Choosing moments to bound the energy of a seven-site cluster with 14 bonds in the attractive Hubbard model

The seven sites have one orbital each, and the 14 bonds are 1–2–…–7, 1–4, 1–6, 2–5, 2–7, 3–6, 3–7, 4–7 and 5–7. The Hamiltonian is H = −t Σ hᵢⱼ + Σ εᵢnᵢ + U Σ nᵢ↑nᵢ↓, where hᵢⱼ = Σσ (c†ᵢσ cⱼσ + h.c.) hops along a bond. Here t = −1 and U = −6, so energies are in units of |t|. The site energy εᵢ is 2 on site 7, and 0 elsewhere.

E₀ is the lowest energy of this finite lattice model with nine electrons. Which of 10 families of constraints raise a lower bound on it most?

Bounds are rounded outwards (lower ones down, upper ones up). Unless stated otherwise, gaps and percentages come from the printed numbers.

The one-electron levels are −3.040, −0.490, 0 (three times), 0.864 and 4.666, so nine free electrons leave an open shell, with five in the three orbitals at 0, at a total of −7.06. With the interaction, the best determinant found gives E₀ ≤ −28.108, and a Lanczos vector of spin 1/2 over 735 determinants gives E₀ ≤ −28.397. Their difference, 0.289, serves as the correlation energy.

A ground state chosen with total Sᶻ = ½ makes the matrix ⟨A†B⟩ positive semidefinite for A, B in any list of operators, and has ⟨A†(Σnᵢ − 9)⟩ = ⟨A†(Sᶻ − ½)⟩ = 0, so the least ⟨H⟩ under these conditions is a lower bound. The first list has 1, cᵢσ, nᵢ, nᵢ↑nᵢ↓, cᵢ↑cᵢ↓, the spins Sᵢ and their adjoints. Averaging over the 12 permutations of the sites that preserve H leaves 110 unknown moments, and the bound is −31.060, which up to rounding is the free value plus U for four pairs. No state has the optimal moments found. They make site 1 empty, single and double with probabilities p₀ = 0.5596, p₁ = 0.0002 and p₂ = 0.4402, for which Cauchy–Schwarz limits √(⟨h₁₂⟩² + ⟨h₁₄⟩² + ⟨h₁₆⟩²) to √(8p₁)(√p₀ + √p₂) = 0.06, yet they have √(0.870² + 0.870² + 0.870²) = 1.51.

At site 1 the equations of motion are
  [c₁↑, H] = c₂↑ + c₄↑ + c₆↑ − 6n₁↓c₁↑,
  [n₁↓c₁↑, H] = −6n₁↓c₁↑ + (n₁↓c₂↑ − S⁻₁c₂↓ + c†₂↓c₁↑c₁↓) + (n₁↓c₄↑ − S⁻₁c₄↓ + c†₄↓c₁↑c₁↓) + (n₁↓c₆↑ − S⁻₁c₆↓ + c†₆↓c₁↑c₁↓).
They suggest some of these 10 candidates, each taken together with adjoints, spin-rotated images and i ↔ j:
- Hubbard operators: nᵢ↓cᵢ↑ on the 7 sites
- hops: Σσ c†ᵢσ cⱼσ on the 14 bonds
- singlet pairs: cᵢ↑cⱼ↓ − cᵢ↓cⱼ↑ on the 14 bonds
- charge-dressed electrons: nᵢcⱼ↑ on the 14 bonds
- pair-dressed holes: c†ⱼ↓cᵢ↑cᵢ↓ on the 14 bonds
- exchange operators: Sᵢ·Sⱼ on the 14 bonds
- assisted hops: Σσ (nᵢ,−σ − ½)c†ᵢσ cⱼσ on the 14 bonds
- distant pair dressings: c†ₖ↓cᵢ↑cᵢ↓ on the 7 pairs i, k two bonds apart
- two-site density matrices: ρ ⪰ 0 on the 14 bonds
- three-site density matrices: ρ ⪰ 0 on the 31 connected triples

Each round tries every candidate left. The table gives the share of the remaining gap that it closes, and the best is kept. A row ends when its family is kept. We stop after six rounds. Figures for sets whose bounds aren't printed use unrounded values.

candidate | round 1 | round 2 | round 3 | round 4 | round 5 | round 6
Hubbard operators | 69%
hops | 12% | 0% | 3% | 6% | 1% | 3%
singlet pairs | 0% | 0% | 1% | 1% | 0.2% | 0.1%
charge-dressed electrons | 0% | 26% | 19% | 44%
pair-dressed holes | 0% | 11% | 28%
exchange operators | 0% | 0% | 1% | 1% | 0.5% | 0.2%
assisted hops | 25% | 0% | 6% | 8% | 3% | 3%
distant pair dressings | 0% | 26% | 13% | 14% | 26%
two-site density matrices | 27% | 7% | 0% | 0% | 0% | 0%
three-site density matrices | 59% | 53%

round | added | moments | largest block | seconds for the kept set | E₀ ≥ | gap/correlation energy
1 | Hubbard operators | 154 | 14 | 0.07 | −29.229 | 288%
2 | three-site density matrices | 1129 | 14 | 1.2 | −28.788 | 135%
3 | pair-dressed holes | 1183 | 24 | 1.4 | −28.679 | 98%
4 | charge-dressed electrons | 1307 | 38 | 2.9 | −28.555 | 55%
5 | distant pair dressings | 1466 | 46 | 2.4 | −28.514 | 40%
6 | assisted hops | 1518 | 46 | 3.0 | −28.510 | 39%

The charge-dressed electrons work together with the Hubbard operators: they raise the bound by under 0.001 in round 1, but by 0.215 in round 2. Once the Hubbard operators are in, the gain from two-site density matrices falls from 0.729 to 0.055. Leaving one family out of the final set multiplies its gap by 4.9 (Hubbard operators), 1.67 (three-site density matrices), 2.1 (pair-dressed holes), 1.98 (charge-dressed electrons), 1.36 (distant pair dressings) and 1.04 (assisted hops).

Here are some uncertified moments of the optima found, beside the symmetry-averaged trial state's. Spin correlations are left out where the energy needn't fix them yet.

moment | round 1 | round 2 | round 6 | trial state
⟨n₁⟩ | 1.244 | 1.123 | 0.986 | 0.373
⟨n₂⟩ | 1.452 | 1.492 | 1.530 | 1.746
⟨n₃⟩ | 1.560 | 1.615 | 1.627 | 1.623
⟨n₇⟩ | 0.280 | 0.172 | 0.170 | 0.143
⟨n₁↑n₁↓⟩ | 0.494 | 0.441 | 0.370 | 0.071
⟨n₂↑n₂↓⟩ | 0.650 | 0.648 | 0.666 | 0.790
⟨n₃↑n₃↓⟩ | 0.693 | 0.716 | 0.718 | 0.690
⟨n₇↑n₇↓⟩ | 0.052 | 0.025 | 0.021 | 0.003
⟨h₁₂⟩ | −0.618 | −0.593 | −0.576 | −0.517
⟨h₂₃⟩ | −0.460 | −0.480 | −0.451 | −0.468
⟨h₂₇⟩ | −0.314 | −0.250 | −0.260 | −0.256
⟨h₃₇⟩ | −0.467 | −0.341 | −0.338 | −0.304
⟨S₁·S₂⟩ | – | −0.012 | −0.013 | −0.014
⟨S₂·S₃⟩ | – | −0.009 | −0.011 | −0.011
⟨S₂·S₇⟩ | – | −0.001 | −0.001 | −0.002
⟨S₃·S₇⟩ | – | −0.009 | −0.007 | 0.001

With the multipliers checked in interval arithmetic, the families kept give −28.510 ≤ E₀ ≤ −28.397. For other values of U, here is the bracket with the first list and Hubbard operators, and the share of it that one more family closes.

U | −8 | −2 | 1 | 2 | 4 | 8 | 16
E₀ ≤ | −36.107 | −13.635 | −4.040 | −1.212 | 3.513 | 12.291 | 28.944
E₀ ≥ | −37.031 | −13.956 | −4.155 | −1.729 | 2.695 | 11.212 | 27.761
hops | 0% | 0% | 0% | 0% | 0% | 0% | 0%
singlet pairs | 0% | 0% | 0% | 0% | 0% | 0% | 0%
charge-dressed electrons | 27% | 30% | 34% | 14% | 14% | 13% | 14%
pair-dressed holes | 13% | 8% | 5% | 2% | 3% | 3% | 4%
exchange operators | 0% | 0% | 0% | 0% | 0% | 0% | 0%
assisted hops | 0% | 0% | 0% | 0% | 0% | 0% | 0%
distant pair dressings | 25% | 27% | 19% | 10% | 10% | 12% | 14%
two-site density matrices | 9% | 0% | 0% | 2% | 10% | 16% | 19%
three-site density matrices | 56% | 51% | 52% | 47% | 51% | 55% | 55%